Raising a lower bound for paired electrons, a few operators at a time: 8 electrons in 7 orbitals of the molecule O=[SiH]O

The molecule H₂O₂Si (SMILES O=[SiH]O, with its heavy atoms numbered from the left). It lies in the xy plane. Bond lengths in Å: O1–Si 1.51; Si–H4 1.44. We keep 8 electrons in 7 localized RHF/def2-SVP orbitals, and freeze the other 24. Filled in the mean field: 1 = sp(O1), 2 = σ(Si–H4), 3 = p(O1), 4 = πz(O1–Si). Empty: 5 = πz*(O1–Si), 6 = σ*(Si–H4), 7 = outer sp(O1). Outer orbitals lie beyond the valence shells.

We keep only the states in which every orbital is empty or holds a pair (seniority zero), so that each orbital is a pseudospin. Let b_p remove the pair from orbital p, and n_p = b_p†b_p. Operators on different orbitals commute, b_p b_p = 0 and b_p b_p† = 1 − n_p. Then H = Σ ε_p n_p + Σ_(p<q) [V_pq n_p n_q + K_pq (b_p†b_q + b_q†b_p)], where ε is the energy of a pair, V the repulsion of two pairs and K the exchange integral. It is defined by these rounded values, in millihartree, and any others are zero.
ε1 = −7877, ε2 = −4478, ε3 = −7245, ε4 = −7082, ε5 = −4562, ε6 = −3511, ε7 = −4365
V12 = 789, V13 = 2448, V14 = 2333, V15 = 1316, V16 = 950, V17 = 2455, V23 = 910, V24 = 925, V25 = 1211, V26 = 1828, V27 = 797, V34 = 2288, V35 = 1389, V36 = 1050, V37 = 2134, V45 = 1315, V46 = 1075, V47 = 2042, V56 = 1250, V57 = 1225, V67 = 921
K12 = 1, K13 = 78, K14 = 70, K15 = 26, K16 = 12, K17 = 155, K23 = 3, K24 = 2, K25 = 25, K26 = 115, K27 = 3, K34 = 30, K35 = 7, K36 = 20, K37 = 24, K45 = 86, K46 = 5, K47 = 22, K56 = 30, K57 = 8, K67 = 13

E₀ is the lowest energy of this H for 4 pairs. Leaving out states can only raise the energy, so a lower bound for this H is not one for the whole active space. ⟨H⟩ is linear in the moments, the expectation values of normal-ordered products. As H is real, we can take the state to be real, so that a product and its adjoint have the same moment. Minimizing ⟨H⟩ over all values of the moments that meet a chosen set of necessary conditions is a semidefinite program, and gives a lower bound (the moment or sum-of-squares hierarchy, or bootstrap).

The conditions that we impose are:
- Products of occupations have the moments of some probability distribution over determinants with 4 pairs. Any other moment has the box bounds ±0.5.
- The square O†O has ⟨O†O⟩ ≥ 0 for every real combination O of the operators in a chosen basis, so that their moment matrix ⟨A†B⟩ is positive semidefinite. The basis can hold products of b, b† and n on up to two orbitals. The matrix has a block for each change in the number of pairs: b (with nb), b† (with nb†), b†b (with 1, n and nn), bb and b†b†. A moment enters the program when it first appears in H or in a condition, so a larger basis can bring new unknowns. So we test a candidate on the known part of its matrix, leaving out the operators whose products with it are new moments.

This H is small enough to diagonalize, so we do that first. To make a trial state, we take the main kets of the exact lowest state, and optimize and round their amplitudes. This trial state, which we don't normalize, gives an upper bound. Its kets list the orbitals that hold a pair.
ψ = 500|1 2 3 4⟩ − 47|1 2 3 5⟩ − 40|1 3 4 6⟩ − 26|2 3 4 7⟩ − 8|1 3 4 5⟩ − 6|2 3 4 5⟩ − 5|1 2 4 6⟩ + 4|1 3 5 6⟩ − 4|1 2 4 7⟩ − 3|1 2 3 7⟩ − 2|2 3 4 6⟩ + 2|2 3 5 7⟩ + 2|3 4 6 7⟩
Its energy is U ≈ −17015.788, and its correlation energy, counted from its first ket, is 27. The orbitals hold 1.99, 1.99, 2.00, 1.98, 0.02, 0.01 and 0.01 electrons. By the gap we mean U minus the lower bound, and by a gain or loss a rise or fall of the lower bound. We also use E₀ to judge our progress and decide when to stop.

We start with an empty basis. The bound is then −17724.

At each step we look for single operators or small groups that would rule out the current minimizer, and shortlist them, mainly by cheap estimates that use ψ. We try each candidate by solving again, and keep the one that raises the bound most per operator. Those that we show or work through are picked afterwards: the winner, and a sample that favours large gains and violations. Choices are made before rounding, and ties or very near ties are broken arbitrarily. Gains, losses and computed bounds follow from the rounded gaps, so a very small gain or loss shows as zero. Moments, matrix entries, weights and other diagnostics are each rounded from unrounded values, so they can disagree in the last digits, or show as zero when small. Numbers are computed in floating point unless they are called proved. Proved bounds are rounded outwards, and the windows between them come from the printed numbers, as do percentages. By the minimizer we mean the optimal moments, taken near their analytic centre if they aren't unique.

The dual solution is a certificate: it writes ⟨H⟩ as the bound plus nonnegative terms, such as weighted squares. A term's slack is its value in ψ, so the slacks add up to the gap and show where the bound, or ψ, falls short. In a tight certificate, an operator's square can therefore have a large weight only if the operator nearly annihilates ψ. A certificate's split into squares isn't unique, so squares that we quote in different places can come from different splits.

Step 1. The gap is 708. We try 12 candidates, and show 11.
Terms with most slack, taking at most one from each block: 310(0.5 + ⟨b1†b7⟩) has 139; 230(0.5 + ⟨b2†b6⟩) has 97.
(a) The minimizer has ⟨b1†b7⟩ = −0.5 (−0.05 in ψ; coefficient 310 in ⟨H⟩, counting every term with this moment), ⟨n7⟩ = 0 and ⟨n1n7⟩ = 0. For O = n7b1† + 0.4 b7†,
⟨O†O⟩ = [⟨n7⟩ − ⟨n1n7⟩] + 0.16[1 − ⟨n7⟩] + 0.8⟨b1†b7⟩ = 0.00 + 0.16 − 0.40 = −0.24, against 0.12 in ψ.
Adding b7† and n7b1† would constrain ⟨b1†b7⟩, whose box-bound term has slack 139. They gain 147.
(b) The minimizer has ⟨b1†b4⟩ = −0.5 (0.00 in ψ; coefficient 140 in ⟨H⟩), ⟨b4†b7⟩ = −0.5 (−0.01 in ψ; coefficient 44 in ⟨H⟩), ⟨n1⟩ = 1 and ⟨n4⟩ = 1. For O = b1† + b4† + 0.6 b7†,
⟨O†O⟩ = [1 − ⟨n1⟩] + [1 − ⟨n4⟩] + 0.36[1 − ⟨n7⟩] + 2⟨b1†b4⟩ + 1.2⟨b1†b7⟩ + 1.2⟨b4†b7⟩ = 0.00 + 0.00 + 0.36 − 1.00 − 0.60 − 0.60 = −1.84, against 0.30 in ψ.
Adding b1†, b4† and b7† would constrain ⟨b1†b7⟩, ⟨b1†b4⟩ and ⟨b4†b7⟩, whose box-bound terms have slack 139 + 70 + 22 = 231. They gain 232.
(c) For O = b1†b7 + 0.4 n1,
⟨O†O⟩ = [⟨n7⟩ − ⟨n1n7⟩] + 0.16⟨n1⟩ + 0.8⟨b1†b7⟩ = 0.00 + 0.16 − 0.40 = −0.24, against 0.12 in ψ.
Adding n1 and b1†b7 would constrain ⟨b1†b7⟩, whose box-bound term has slack 139. They gain 147.
Gains from other candidates: b7†b1 and n7 → 145; b1, b3 and b7 → 171; b1, b4 and b7 → 168; b5, b6 and b7 → 51; b1†, b2† and b3† → 82; b1†, b3† and b4† → 178; b1†, b4† and b5† → 173; n1b7† and n7b1† → 147.
We keep b1†, b4† and b7†. To see why b1† and b7† go together, note that b1†|2 3 4 7⟩ = b7†|1 2 3 4⟩. These kets have amplitudes −26 and 500 in ψ, so they cancel in b1† + 0.052 b7†. Its square averages to 0.00016 in ψ, against 0.0028 for b1† alone. The new certificate has b7† in the square of b1† + 0.14 b4† + 0.1 b7†, with weight 1630, and its cross terms with b7† supply all of the coefficient 310 of ⟨b1†b7⟩ in ⟨H⟩.

In tables, O combines the new operators, and perhaps some already in the basis, so that its square has a negative average at the minimizer.

Step 2. The gap is 476. We try 25 candidates, and show 10.
Terms with most slack: 230(0.5 + ⟨b2†b6⟩) has 97; 156(0.5 + ⟨b1†b3⟩) has 78.
The off-diagonal moments that lower the minimizer's energy most, relative to ψ, are ⟨b2†b6⟩ = −0.5 (−0.08 in ψ; coefficient 230 in ⟨H⟩), ⟨b1†b3⟩ = −0.5 (0.00 in ψ; coefficient 156 in ⟨H⟩), ⟨b4†b5⟩ = −0.5 (−0.09 in ψ; coefficient 172 in ⟨H⟩) and ⟨b5†b6⟩ = −0.5 (0.00 in ψ; coefficient 60 in ⟨H⟩).
The minimizer has ⟨b3†b4⟩ = −0.5 (0.00 in ψ; coefficient 60 in ⟨H⟩), ⟨n3⟩ = 1 and ⟨n4⟩ = 1.00. For O = b3† + b4†,
⟨O†O⟩ = [1 − ⟨n3⟩] + [1 − ⟨n4⟩] + 2⟨b3†b4⟩ = 0.00 + 0.00 − 1.00 = −1.00, against 0.01 in ψ.
Adding b3† would constrain ⟨b1†b3⟩, ⟨b3†b4⟩ and ⟨b3†b7⟩, whose box-bound terms have slack 78 + 30 + 24 = 132. It gains 132.
Other candidates:
add | O | ⟨O†O⟩ | in ψ | gain
n2, b2†b6 | b2†b6 + 0.4 n2 | −0.24 | 0.10 | 105
b2, b5, b6 | b5 + b6 + 0.6 b2 | −1.8 | 0.26 | 155
b2† | b2† + b4† | −1.0 | 0.02 | 6
b2†, b3† | b2† + b3† + b4† | −3.0 | 0.02 | 141
b3†, b5† | b3† + b4† + 0.6 b5† | −1.8 | 0.25 | 246
b3†, b5†, b6† | b3† + b4† + 0.6 b5† + 0.6 b6† | −3.0 | 0.60 | 285
n4b2† | b4† + n4b2† | −1.0 | 0.02 | 2
n4b5† | b4† + 0.4 n4b5† | −0.24 | 0.093 | 76
n7b6† | n7b6† + 0.4 b7† | −0.24 | 0.16 | 13
We keep b3†.

Step 3. The gap is 344. We try 25 candidates, and show 7.
Terms with most slack: 230(0.5 + ⟨b2†b6⟩) has 97; 172(0.5 + ⟨b4†b5⟩) has 70; 60(0.5 + ⟨b5†b6⟩) has 30.
(a) The minimizer has ⟨b2†b4⟩ = −0.5 (0.00 in ψ; coefficient 4 in ⟨H⟩), ⟨n2⟩ = 1 and ⟨n4⟩ = 1.00. For O = b2† + b4†,
⟨O†O⟩ = [1 − ⟨n2⟩] + [1 − ⟨n4⟩] + 2⟨b2†b4⟩ = 0.00 + 0.00 − 1.00 = −1.00, against 0.02 in ψ.
Adding b2† would constrain ⟨b2†b3⟩, ⟨b2†b7⟩, ⟨b2†b4⟩ and ⟨b1†b2⟩, whose box-bound terms have slack 3 + 3 + 2 + 1 = 9. It gains 9. The new minimizer satisfies this square mainly by moving ⟨b2†b4⟩ from −0.5 to 0.00.
(b) The minimizer has ⟨b3†b5⟩ = −0.5 (0.00 in ψ; coefficient 14 in ⟨H⟩), ⟨b4†b5⟩ = −0.5 (−0.09 in ψ; coefficient 172 in ⟨H⟩), ⟨n3⟩ = 1.00, ⟨n5⟩ = 0.01 and ⟨b3†b4⟩ = 0.00. For O = b3† + b4† + 0.7 b5†,
⟨O†O⟩ = [1 − ⟨n3⟩] + [1 − ⟨n4⟩] + 0.49[1 − ⟨n5⟩] + 2⟨b3†b4⟩ + 1.4⟨b3†b5⟩ + 1.4⟨b4†b5⟩ = 0.00 + 0.00 + 0.49 + 0.00 − 0.70 − 0.70 = −0.91, against 0.36 in ψ.
Adding b5† would constrain ⟨b4†b5⟩, ⟨b1†b5⟩, ⟨b5†b7⟩ and ⟨b3†b5⟩, whose box-bound terms have slack 70 + 25 + 8 + 7 = 110. It gains 114.
Gains from other candidates: n2 and b2†b6 → 105; b2, b5 and b6 → 155; b2 and b6 → 103; b2†, b5† and b6† → 294; n3b5† → 7.
We keep b5†. Note that b4†|1 2 3 5⟩ = b5†|1 2 3 4⟩. These kets have amplitudes −47 and 500 in ψ, so they cancel in b4† + 0.094 b5†. Its square averages to 0.000038 in ψ, against 0.0088 for b4† alone. The new certificate has b5† in the square of b4† + 0.3 b1† + 0.1 b5† + 0.08 b3† + …, with weight 873, and its cross terms with b5† supply all of the coefficient 172 of ⟨b4†b5⟩ in ⟨H⟩.

Step 4. The gap is 229.7. We try 23 candidates, and show 6.
Off the diagonal, the energy is lowered most by ⟨b2†b6⟩ = −0.5 (−0.08 in ψ; coefficient 230 in ⟨H⟩), ⟨b5†b6⟩ = −0.5 (0.00 in ψ; coefficient 60 in ⟨H⟩) and ⟨b2†b5⟩ = −0.5 (−0.02 in ψ; coefficient 50 in ⟨H⟩).
The minimizer has ⟨b4†b6⟩ = −0.5 (0.00 in ψ; coefficient 10 in ⟨H⟩), ⟨b3†b6⟩ = −0.5 (−0.01 in ψ; coefficient 40 in ⟨H⟩), ⟨n3⟩ = 1.00, ⟨n4⟩ = 0.99, ⟨n6⟩ = 0 and ⟨b3†b4⟩ = 0.00. For O = b3† + b4† + 0.7 b6†,
⟨O†O⟩ = [1 − ⟨n3⟩] + [1 − ⟨n4⟩] + 0.49[1 − ⟨n6⟩] + 2⟨b3†b4⟩ + 1.4⟨b3†b6⟩ + 1.4⟨b4†b6⟩ = 0.00 + 0.01 + 0.49 + 0.00 − 0.70 − 0.70 = −0.90, against 0.48 in ψ.
Adding b6† would constrain ⟨b5†b6⟩, ⟨b3†b6⟩, ⟨b6†b7⟩, ⟨b1†b6⟩ and ⟨b4†b6⟩, whose box-bound terms have slack 30 + 20 + 13 + 12 + 5 = 80. It gains 38.8.
Other candidates:
add | O | ⟨O†O⟩ | in ψ | gain
n2, b2†b6 | b2†b6 + 0.4 n2 | −0.24 | 0.10 | 104.9
b6†b2, n6 | n6 + 0.4 b6†b2 | −0.24 | 0.10 | 101.8
b2, b5, b6 | b5 + b6 + 0.6 b2 | −1.8 | 0.26 | 152.4
b2, b6 | b6 + 0.4 b2 | −0.24 | 0.10 | 101.6
n2b6†, n6b2† | n6b2† + 0.4 n2b6† | −0.24 | 0.10 | 104.9
We keep n2 and b2†b6. Note that b2†b6|1 3 4 6⟩ = n2|1 2 3 4⟩. These kets have amplitudes −40 and 500 in ψ, so they cancel in b2†b6 + 0.08 n2. Its square averages to 0.000003 in ψ, against 0.0064 for b2†b6 alone. The new certificate has n2 in the square of b2†b6 + 0.09 n2, with weight 1317, and its cross terms with n2 supply all of the coefficient 230 of ⟨b2†b6⟩ in ⟨H⟩.

Step 5. The gap is 124.8. We try 28 candidates, and show 9.
Slack in each block or other part of the certificate, leaving out any that rounds to zero: box bounds 117, determinants 5, b† 3.
Terms with most slack: 60(0.5 + ⟨b5†b6⟩) has 30; 50(0.5 + ⟨b2†b5⟩) has 24; 40(0.5 + ⟨b3†b6⟩) has 20.
Off the diagonal, the energy is lowered most by ⟨b5†b6⟩ = −0.5 (0.00 in ψ; coefficient 60 in ⟨H⟩), ⟨b2†b5⟩ = −0.5 (−0.02 in ψ; coefficient 50 in ⟨H⟩) and ⟨b3†b6⟩ = −0.5 (−0.01 in ψ; coefficient 40 in ⟨H⟩).
The minimizer has ⟨b2†b3⟩ = −0.5 (0.00 in ψ; coefficient 6 in ⟨H⟩), ⟨n2⟩ = 0.99 and ⟨n3⟩ = 1.00. For O = b2† + b3†,
⟨O†O⟩ = [1 − ⟨n2⟩] + [1 − ⟨n3⟩] + 2⟨b2†b3⟩ = 0.01 + 0.00 − 1.00 = −0.99, against 0.01 in ψ.
Adding b2† would constrain ⟨b2†b5⟩, ⟨b2†b3⟩, ⟨b2†b7⟩, ⟨b2†b4⟩ and ⟨b1†b2⟩, whose box-bound terms have slack 24 + 3 + 3 + 2 + 1 = 33. It gains 29.5.
Other candidates:
add | O | ⟨O†O⟩ | in ψ | gain
1, b6†b5, n6 | b6†b5 + 0.9 n6 + 0.3 | −1.1 | 0.11 | 29.5
b2†b1 | b2†b1 + 0.4 n2 | −0.24 | 0.17 | 1.0
b2†b3 | b2†b3 + 0.4 n2 | −0.23 | 0.17 | 2.8
b2†b5 | b2†b5 + 0.4 n2 | −0.23 | 0.15 | 20.8
b2, b5, b6 | b5 + 0.9 b6 + 0.4 b2 | −1.2 | 0.11 | 49.0
b6† | b3† + b4† + 0.7 b6† | −0.91 | 0.48 | 38.8
n4b2† | b4† + n4b2† | −1.0 | 0.02 | 1.9
n5b6† | n5b6† + 0.4 b5† | −0.23 | 0.17 | 22.7
We keep b6†. The new certificate has b6† in the square of b3† + 0.6 b1† + 0.28 b7† + 0.23 b6† + …, with weight 86, and its cross terms with b6† supply all of the coefficient 40 of ⟨b3†b6⟩ in ⟨H⟩.

Step 6. The gap is 86.0. We try 29 candidates, and show 10.
Slack by part: box bounds 66, determinants 5, b† 15.
(a) The minimizer has ⟨b2†b3⟩ = −0.5 (0.00 in ψ; coefficient 6 in ⟨H⟩), ⟨n3⟩ = 1.00 and ⟨n2n3⟩ = 0.99. For O = b3† + n3b2†,
⟨O†O⟩ = [1 − ⟨n3⟩] + [⟨n3⟩ − ⟨n2n3⟩] + 2⟨b2†b3⟩ = 0.00 + 0.01 − 1.00 = −0.99, against 0.01 in ψ.
Adding n3b2† would bring in 5 new moments, and constrain ⟨b2†b3⟩, whose box-bound term has slack 3. It gains 3.0.
(b) The minimizer has ⟨b1†b2⟩ = −0.5 (0.00 in ψ; coefficient 2 in ⟨H⟩), ⟨n1⟩ = 0.99 and ⟨n1n2⟩ = 0.99. For O = b1† + n1b2†,
⟨O†O⟩ = [1 − ⟨n1⟩] + [⟨n1⟩ − ⟨n1n2⟩] + 2⟨b1†b2⟩ = 0.01 + 0.00 − 1.00 = −0.99, against 0.01 in ψ.
Adding n1b2† would bring in 5 new moments, and constrain ⟨b1†b2⟩, whose box-bound term has slack 1. It gains 1.0.
(c) The minimizer has ⟨n2⟩ = 0.99. For O = b2† + b3†,
⟨O†O⟩ = [1 − ⟨n2⟩] + [1 − ⟨n3⟩] + 2⟨b2†b3⟩ = 0.01 + 0.00 − 1.00 = −0.99, against 0.01 in ψ.
Adding b2† would constrain ⟨b2†b5⟩, ⟨b2†b3⟩, ⟨b2†b7⟩, ⟨b2†b4⟩ and ⟨b1†b2⟩, whose box-bound terms have slack 24 + 3 + 3 + 2 + 1 = 33. It gains 36.0.
Gains from other candidates: b2†b5 → 20.7; b6†b5 and n6 → 28.8; b5 and b6 → 28.6; n4b2† → 1.9; n5b2† → 20.2; n5b6† → 22.3; n7b6† → 11.2.
We keep b2†. Note that b2†|1 3 4 6⟩ = b6†|1 2 3 4⟩. These kets have amplitudes −40 and 500 in ψ, so they cancel in b2† + 0.08 b6†. Its square averages to 0.00025 in ψ, against 0.0066 for b2† alone. The new certificate has b2† in the square of b2† + 0.09 b6† + 0.019 b5† + …, with weight 1311, and its cross terms with b2† supply all of the coefficient 50 of ⟨b2†b5⟩ in ⟨H⟩.

Step 7. The gap is 50.0. We try 22 candidates, and show 8.
Terms with most slack: 46(0.5 + ⟨b5†b6⟩) has 23; the square of b1† + 0.34 b3† + 0.25 b7† + 0.23 b4† + … with weight 163 has 14.
Off the diagonal, the energy is lowered most by ⟨b5†b6⟩ = −0.5 (0.00 in ψ; coefficient 60 in ⟨H⟩), ⟨b6†b7⟩ = −0.5 (0.00 in ψ; coefficient 26 in ⟨H⟩) and ⟨b1†b7⟩ = −0.083 (−0.052 in ψ; coefficient 310 in ⟨H⟩).
add | O | ⟨O†O⟩ | in ψ | gain
n5, b5†b6 | n5 + b5†b6 | −1.0 | 0.02 | 26.9
b5, b6 | b5 + b6 | −1.0 | 0.02 | 26.5
b5, b6, b7 | b5 + b6 + b7 | −3.0 | 0.02 | 41.6
n5b6† | n5b6† + 0.4 b5† | −0.23 | 0.17 | 20.6
n5b6†, n6b5† | n5b6† + n6b5† | −1.0 | 0.02 | 27.0
n6b5† | n6b5† + 0.4 b6† | −0.24 | 0.17 | 23.1
n6b7† | n6b7† + 0.4 b6† | −0.23 | 0.17 | 9.2
n7b6† | n7b6† + 0.4 b7† | −0.24 | 0.16 | 11.0
We keep n6b5†.

Step 8. The gap is 26.91. We try 23 candidates, and show 8.
Slack by part: box bounds 15.2, determinants 3.7, b† 8.0.
Terms with most slack: 22(0.5 + ⟨b6†b7⟩) has 11; the square of n6b5† + 0.6 b2† + 0.49 b1† + 0.33 b3† + … with weight 237 has 5.
Off the diagonal, the energy is lowered most by ⟨b6†b7⟩ = −0.5 (0.00 in ψ; coefficient 26 in ⟨H⟩), ⟨b1†b7⟩ = −0.083 (−0.052 in ψ; coefficient 310 in ⟨H⟩), ⟨b5†b7⟩ = −0.5 (0.00 in ψ; coefficient 16 in ⟨H⟩) and ⟨b5†b6⟩ = −0.10 (0.00 in ψ; coefficient 60 in ⟨H⟩).
add | O | ⟨O†O⟩ | in ψ | gain
b6†b5, n6, b6†b7 | b6†b7 + 0.8 b6†b5 + 0.7 n6 | −1.7 | 0.02 | 18.51
n6, b6†b7 | n6 + b6†b7 | −1.0 | 0.01 | 11.18
b6, b7 | b6 + b7 | −1.0 | 0.01 | 11.18
n5b6† | n5b6† + n6b5† | −0.17 | 0.018 | 3.91
n5b7†, n7b5† | n5b7† + n7b5† | −1.0 | 0.01 | 4.40
n6b7† | n6b7† + 0.4 b6† | −0.23 | 0.17 | 8.91
n6b7†, n7b6† | n6b7† + n7b6† | −1.0 | 0.01 | 11.18
n7b6† | n7b6† + 0.4 b7† | −0.24 | 0.16 | 11.10
We keep n7b6†. The new certificate has n7b6† in the square of n7b6† + 0.009 b7† + …, with weight 1261, and its cross terms with n7b6† supply 22 of the coefficient 26 of ⟨b6†b7⟩ in ⟨H⟩.

Step 9. The gap is 15.81. We try 22 candidates, and show 7.
Terms with most slack: the square of n6b5† + 0.68 b1† + 0.62 n7b6† + 0.62 b2† + … with weight 210 has 5.1; 7.9(0.5 + ⟨b5†b7⟩) has 4.0.
Off the diagonal, the energy is lowered most by ⟨b1†b7⟩ = −0.086 (−0.052 in ψ; coefficient 310 in ⟨H⟩), ⟨b5†b7⟩ = −0.5 (0.00 in ψ; coefficient 16 in ⟨H⟩), ⟨b5†b6⟩ = −0.10 (0.00 in ψ; coefficient 60 in ⟨H⟩) and ⟨b2†b6⟩ = −0.096 (−0.079 in ψ; coefficient 230 in ⟨H⟩).
add | O | ⟨O†O⟩ | in ψ | gain
1, n5, b5†b7 | b5†b7 + 0.8 n5 + 0.3 | −1.0 | 0.11 | 3.96
b6†b5, b6†b7 | b6†b5 + b6†b7 | −1.0 | 0.01 | 3.91
b5, b7 | b5 + b7 | −1.0 | 0.01 | 3.96
n7b1† | n7b1† + 0.1 b7† | −0.0071 | 0.0023 | 4.37
n5b6† | n5b6† + n6b5† | −0.17 | 0.018 | 3.92
n5b7†, n7b5† | n5b7† + n7b5† | −1.0 | 0.01 | 3.97
n7b5† | n7b5† + 0.4 b7† | −0.24 | 0.16 | 3.94
We keep n7b1†. Note that n7b1†|2 3 4 7⟩ = b7†|1 2 3 4⟩. These kets have amplitudes −26 and 500 in ψ, so they cancel in n7b1† + 0.052 b7†. Its square averages to 0.000002 in ψ, against 0.0027 for n7b1† alone. The new certificate has n7b1† in the square of n7b1† − 0.25 b1† − 0.16 n7b6† + 0.03 b7† + …, with weight 2103, and its cross terms with n7b1† supply 133 of the coefficient 310 of ⟨b1†b7⟩ in ⟨H⟩.

Step 10. The gap is 11.44. We try 23 candidates, and show 8.
(a) The minimizer has ⟨b5†b7⟩ = −0.5 (0.00 in ψ; coefficient 16 in ⟨H⟩), ⟨n5⟩ = 0.01, ⟨n7⟩ = 0.00 and ⟨n5n7⟩ = 0. For O = n5b7† + n7b5†,
⟨O†O⟩ = [⟨n5⟩ − ⟨n5n7⟩] + [⟨n7⟩ − ⟨n5n7⟩] + 2⟨b5†b7⟩ = 0.01 + 0.00 − 1.00 = −0.99, against 0.01 in ψ.
Adding n5b7† and n7b5† would bring in 8 new moments. They gain 4.38, and separately they gain 3.58 and 4.30.
(b) For O = n7b5† + 0.4 b7†,
⟨O†O⟩ = [⟨n7⟩ − ⟨n5n7⟩] + 0.16[1 − ⟨n7⟩] + 0.8⟨b5†b7⟩ = 0.00 + 0.16 − 0.40 = −0.24, against 0.16 in ψ.
Adding n7b5† would bring in the new moments ⟨n7b2†b5⟩, ⟨n7b3†b5⟩ and ⟨n7b4†b5⟩. It gains 4.30.
(c) For O = b5 + b7,
⟨O†O⟩ = ⟨n5⟩ + ⟨n7⟩ + 2⟨b5†b7⟩ = 0.01 + 0.00 − 1.00 = −0.99, against 0.01 in ψ.
Adding b5 and b7 gains 4.37.
Gains from other candidates: the constant, b7†b5 and n7 → 4.37; b6†b5 and b6†b7 → 4.34; n5b6† → 4.02; n5b7† → 3.58; n6b7† → 0.82.
We keep n7b5†. The new certificate has n7b5† in the square of n7b6† + 0.53 n7b1† + 0.42 n7b5† + 0.08 b7† + …, with weight 170, and its cross terms with n7b5† supply 11 of the coefficient 16 of ⟨b5†b7⟩ in ⟨H⟩.

If a square averages to −v at the minimizer, forcing it up to zero should raise the bound by about kv²/2, where k is its stiffness. A new operator often gains more than that, since it allows other squares too. One extra solve gives the stiffness of every square: 1/k = gᵀ(∇²Φ)⁻¹g, where g is the gradient of that average with respect to the independent moments, and Φ = −μ Σ log det is the interior-point solver's barrier, summed over the blocks and scalar inequalities, at the central path's point with μ = gap/200. These estimates can be a poor guide, so we leave them out at steps where box bounds account for much of the gap, and out of a step's table, or its set of worked examples, if that has an estimate far above the gap.

Step 11. The gap is 7.14. We try 23 candidates, and show 9.
Slack by part: determinants 0.3, b† 6.8.
Terms with most slack: the square of n6b5† + 0.58 b2† + 0.28 b3† − 0.26 n7b6† + … with weight 246 has 4.9.
(a) The minimizer has ⟨b5†b6⟩ = −0.10 (0.00 in ψ; coefficient 60 in ⟨H⟩), ⟨n5⟩ = 0.01, ⟨n6⟩ = 0.01 and ⟨n5n6⟩ = 0. For O = b6†b5 + n6,
⟨O†O⟩ = [⟨n5⟩ − ⟨n5n6⟩] + ⟨n6⟩ + 2⟨b5†b6⟩ = 0.010 + 0.010 − 0.200 = −0.180, against 0.018 in ψ.
Adding b6†b5 and n6 would bring in the new moment ⟨n2b5†b6⟩, and give the enlarged matrix the lowest eigenvalue −0.087, whose eigenvector's square has stiffness 2800, which suggests a gain of 11, except that a gain can't exceed the gap. They gain 3.64, though neither helps alone.
(b) For O = n5b6† + n6b5†,
⟨O†O⟩ = [⟨n5⟩ − ⟨n5n6⟩] + [⟨n6⟩ − ⟨n5n6⟩] + 2⟨b5†b6⟩ = 0.010 + 0.010 − 0.200 = −0.180, against 0.018 in ψ.
Adding n5b6† would bring in 6 new moments, and give eigenvalue −0.095 and stiffness 2100, so we expect 9.5, except that a gain can't exceed the gap. It gains 3.91.
(c) The minimizer has ⟨b6†b7⟩ = −0.052 (0.00 in ψ; coefficient 26 in ⟨H⟩), ⟨n7⟩ = 0.00 and ⟨n6n7⟩ = 0. For O = n7b6† + 0.9 n6b7†,
⟨O†O⟩ = [⟨n7⟩ − ⟨n6n7⟩] + 0.81[⟨n6⟩ − ⟨n6n7⟩] + 1.8⟨b6†b7⟩ = 0.000 + 0.008 − 0.094 = −0.086, against 0.0085 in ψ.
Adding n6b7† would bring in 4 new moments, and give eigenvalue −0.050 and stiffness 1400, so we expect 1.8. It gains 0.75.
Gains from other candidates: b7†b5 and b7†b6 → 3.53; b7†b5, b7†b6 and n7 → 4.83; b5 and b6 → 3.46; n6b1† → 0.54; n2b5† → 3.14; n5b7† → 0.08.
We keep n5b6†.

Step 12. The gap is 3.23. We try 19 candidates.
Off the diagonal, the energy is lowered most by ⟨b2†b6⟩ = −0.086 (−0.079 in ψ; coefficient 230 in ⟨H⟩), ⟨b6†b7⟩ = −0.05 (0.00 in ψ; coefficient 26 in ⟨H⟩) and ⟨b1†b7⟩ = −0.056 (−0.052 in ψ; coefficient 310 in ⟨H⟩).
As a check, we then solve for each operator not yet in block b†, with these gains: n1b2† → 0.00; n2b1† → 0.00; n1b3† → 0.00; n3b1† → 0.00; n1b4† → 0.00; n4b1† → 0.00; n1b5† → 0.19; n5b1† → 0.15; n1b6† → 0.66; n6b1† → 0.52; n1b7† → 0.00; n2b3† → 0.00; n3b2† → 0.00; n2b4† → 0.00; n4b2† → 0.00; n2b5† → 0.02; n5b2† → 0.23; n2b6† → 0.00; n6b2† → 0.00; n2b7† → 0.00; n7b2† → 0.02; n3b4† → 0.00; n4b3† → 0.00; n3b5† → 0.00; n5b3† → 0.20; n3b6† → 0.00; n6b3† → 0.01; n3b7† → 0.00; n7b3† → 0.09; n4b5† → 0.00; n5b4† → 0.01; n4b6† → 0.00; n6b4† → 0.17; n4b7† → 0.00; n7b4† → 0.06; n5b7† → 0.19; n6b7† → 0.89.
The best of these is also the best of our candidates. We keep n6b7†.

Steps 13 to 21, showing only what we keep:
step | gap | add | O | ⟨O†O⟩ | in ψ | gain
13 | 2.338 | n5b7† | n7b5† + 0.9 n5b7† | −0.079 | 0.012 | 0.466
14 | 1.872 | n5b3† | b3† − 0.6 n5b3† + 0.02 b6† + 0.02 b7† | −0.00079 | 0.00025 | 0.441
15 | 1.431 | n5b2† | b2† − 0.6 n5b2† + 0.1 b6† | −0.0059 | 0.00048 | 0.307
16 | 1.124 | n5b4† | b4† − n5b4† + 0.02 b7† | −0.00041 | 0.00020 | 0.200
17 | 0.924 | b5†b2, n5, b5†b6 | b5†b6 + 0.6 n5 + 0.1 b5†b2 | −0.0082 | 0.0035 | 0.416
18 | 0.508 | b5†b4 | n5 + b5†b6 + 0.1 b5†b2 + 0.1 b5†b4 | −0.0034 | 0.00041 | 0.087
19 | 0.421 | b5†b7 | n5 + 0.8 b5†b7 + 0.1 b5†b4 | −0.0063 | 0.0031 | 0.055
20 | 0.366 | n7b2† | b2† − 0.7 n7b2† + 0.1 b6† | −0.0018 | 0.00067 | 0.075
21 | 0.291 | n6b3† | b3† − 0.8 n6b3† + 0.01 b7† | −0.000077 | 0.0000094 | 0.049

With 26 operators added, the bound is −17016.030 and the gap is 0.242. We stop here to keep the program small.

Gains from completing one block: b†b → 0.206; b → 0.205; b† → 0.159; bb → 0.085; b†b† → 0.027.
Putting every allowed operator into the basis would leave a gap of 0.036.

To see which of the first 18 choices still matter, we take each out of the final basis in turn:
operators | gain when added | loss if removed now
b1†, b4†, b7† | 232 | 388
b3† | 132 | 135.0
b5† | 114 | 33.6
n2, b2†b6 | 104.9 | 0.000
b6† | 38.8 | 32.2
b2† | 36.0 | 4.71
n6b5† | 23.1 | 0.000
n7b6† | 11.10 | 0.155
n7b1† | 4.37 | 6.09
n7b5† | 4.30 | 0.000
n5b6† | 3.91 | 0.029
n6b7† | 0.89 | 0.094
n5b7† | 0.466 | 0.506
n5b3† | 0.441 | 0.504
n5b2† | 0.307 | 0.018
n5b4† | 0.200 | 0.182
b5†b2, n5, b5†b6 | 0.416 | 0.607
b5†b4 | 0.087 | 0.114

The sum-of-squares certificate for the conditions that we chose, rounded to rational numbers and verified in exact arithmetic, proves E₀ ≥ −17016.030. These are some of its main squares:
weight | operator | slack
4393 | n7b1† − 0.36 b1† + 0.04 n7b2† − 0.03 b2† + … | 0.013
2684 | n5b4† − 0.68 b4† + 0.03 b5† + … | 0.021
1978 | n5b2† − 0.53 b2† + 0.08 n5b6† − 0.04 b6† + … | 0.007
1420 | n7b2† − 0.52 b2† + 0.06 n7b6† − 0.04 b6† + … | 0.008
1085 | b1† + 0.06 b4† + 0.05 n5b3† + 0.05 b7† + … | 0.015
37 | b5†b6 + 0.74 n5 + 0.18 b5†b7 + 0.09 b5†b2 + … | 0.023

With the trial state, we have proved −17016.030 ≤ E₀ ≤ −17015.788, a window of 0.242, or 0.90% of ψ's correlation energy. Our earlier diagonalization gave E₀ ≈ −17015.825, so the lower bound is off by 0.205 and the upper by 0.037.